Free energy of a mixed-spin Heisenberg cluster of seven sites

Quantum spins a, d of size 5/2 and b, c, e, f, g of size 1/2 have H = ΣJ S·S′ = a·b + a·c + a·e + b·d + c·d + d·g − (a·d + b·c + f·g). With ħ and Boltzmann's constant 1, bound F = −T ln Z at T = 3.

Bounds are rounded outwards (lower ones down, upper ones up), and the gaps between them come from the printed numbers.

There are 6² × 2⁵ = 1152 states. With X = S(S + 1) = 35/4 and 3/4, the means mₙ of Hⁿ over them are m₁ = 0, m₂ = ΣJ²XX′/3 = (6×(3/4)×(35/4) + (35/4)² + 2×(3/4)²)/3 = 1873/48 and, with four triangles, abc, abd, acd and bcd, m₃ = (2/3)ΣΠ(JX) − ΣJ³XX′/6 = (2/3)(−2×315/64 − 2×3675/64) − (−613/16)/6 = −7367/96. Exact integer traces give the next ones as 2827343/768, −15136475/768, 6230485453/12288.

Adding angular momenta, b·(a + d) ≥ −3, c·(a + d) ≥ −3, −a·d ≥ −25/4, a·e ≥ −7/4, −b·c ≥ −1/4, d·g ≥ −7/4 and −f·g ≥ −1/4, so H ≥ −65/4. Likewise a·(b + c + e) ≤ 15/4, −a·d ≤ 35/4, −b·c ≤ 3/4, d·(b + c + g) ≤ 15/4 and −f·g ≤ 3/4, so H ≤ 71/4.

Z/1152 is the mean over the spectrum of φ(x) = exp(−(1/3)x), whose derivatives alternate in sign. A Gauss, Radau or Lobatto rule replaces the spectrum by a few weighted nodes with the same first K moments. It fixes none, one or both of those two ends as nodes, and the others are the roots of an orthogonal polynomial. By Hermite's remainder it overestimates Z if it has a node at −65/4, and otherwise underestimates it.
K = 2: Radau gives 0.128746 φ(−65/4) + 0.8713 φ(1873/780) ≈ 28.984 + 0.391, so F ≥ −31.289.
   Radau gives 0.88980 φ(−2.1984) + 0.1102 φ(71/4) ≈ 1.8516 + 0.0003, so F ≤ −22.996.
K = 3: Lobatto gives 0.085206 φ(−65/4) + 0.8632 φ(0.5423) + 0.05163 φ(71/4) ≈ 19.182 + 0.720 + 0.0001, so F ≥ −30.121.
   Gauss, from the roots of 89904x² + 176808x − 3508129, gives 0.42225 φ(−7.3069) + 0.5777 φ(5.340) ≈ 4.8234 + 0.0974, so F ≤ −25.928.
K = 4: Radau, from the roots of x² − 2.3639997x − 28.621767, gives 0.037973 φ(−65/4) + 0.52847 φ(−4.2969) + 0.4336 φ(6.661) ≈ 8.549 + 2.213 + 0.047, so F ≥ −28.289.
   Radau, from the roots of x² + 4.90396x − 32.5635, gives 0.32229 φ(−8.6629) + 0.6602 φ(3.759) + 0.01747 φ(71/4) ≈ 5.785 + 0.189 + 5×10⁻⁵, so F ≤ −26.510.
K = 5: Lobatto, from the roots of x² + 0.128445x − 29.9735, gives 0.0294517 φ(−65/4) + 0.444560 φ(−5.53941) + 0.5183 φ(5.411) + 0.007706 φ(71/4) ≈ 6.6304 + 2.8174 + 0.0854 + 2×10⁻⁵, so F ≥ −27.913.
   Gauss, from the roots of x³ + 4.719x² − 85.07x − 107.4, gives 0.1513 φ(−11.37) + 0.5460 φ(−1.203) + 0.3027 φ(7.854) ≈ 6.696 + 0.815 + 0.022, so F ≤ −27.205.
K = 6: Radau, from the roots of x³ − 1.2093x² − 71.052x + 62.283, gives 0.0181658 φ(−65/4) + 0.25093 φ(−8.2801) + 0.5069 φ(0.8730) + 0.2240 φ(8.616) ≈ 4.0896 + 3.9648 + 0.3789 + 0.0127, so F ≥ −27.549.
   Radau, from the roots of x³ + 7.8125x² − 69.893x − 208.13, gives 0.11577 φ(−12.154) + 0.5005 φ(−2.502) + 0.3807 φ(6.844) + 0.003025 φ(71/4) ≈ 6.654 + 1.152 + 0.039 + 8×10⁻⁶, so F ≤ −27.327.

Twenty traces took 0.4 s. Gaps are relative to −T ln 1152 − F, which is 6.31 at the last row's midpoint, and K = 11 is skipped.
K | F ≥ | F ≤ | gap
6 | −27.549 | −27.327 | 3.5%
7 | −27.498 | −27.431 | 1.1%
8 | −27.462 | −27.445 | 0.27%
9 | −27.4580 | −27.4539 | 0.065%
10 | −27.45569 | −27.45486 | 0.013%
12 | −27.455403 | −27.455374 | 0.00046%
13 | −27.4553953 | −27.4553904 | 7.8×10⁻⁵%
For the lower bound at K = 6, the bond-by-bond floor −69/4 gives −27.590, and the floor −15.92 from a certified diagonalization gives −27.536.

The susceptibility has χT = tr M²e^(−H/T)/Z, with M = ΣSᶻ. The same rules bound that trace, on the spectrum weighted by M², and it is divided by the opposite bound on Z. The mean of M² over all states is ΣX/3 = 85/12, that of M²H is (2/9)ΣJXX′ = −613/72, and higher powers of H give 132533/576, −567149/576, 186297515/9216. With K = 12:
T | F ≥ | F ≤ | χT ≥ | χT ≤
12 | −86.281 | −86.280 | 7.586 | 7.587
6 | −45.690 | −45.689 | 7.600 | 7.601
3 | −27.456 | −27.455 | 6.744 | 6.745
3/2 | −20.346 | −20.338 | 5.20 | 5.25
3/4 | −17.84 | −17.69 | 3.37 | 5.13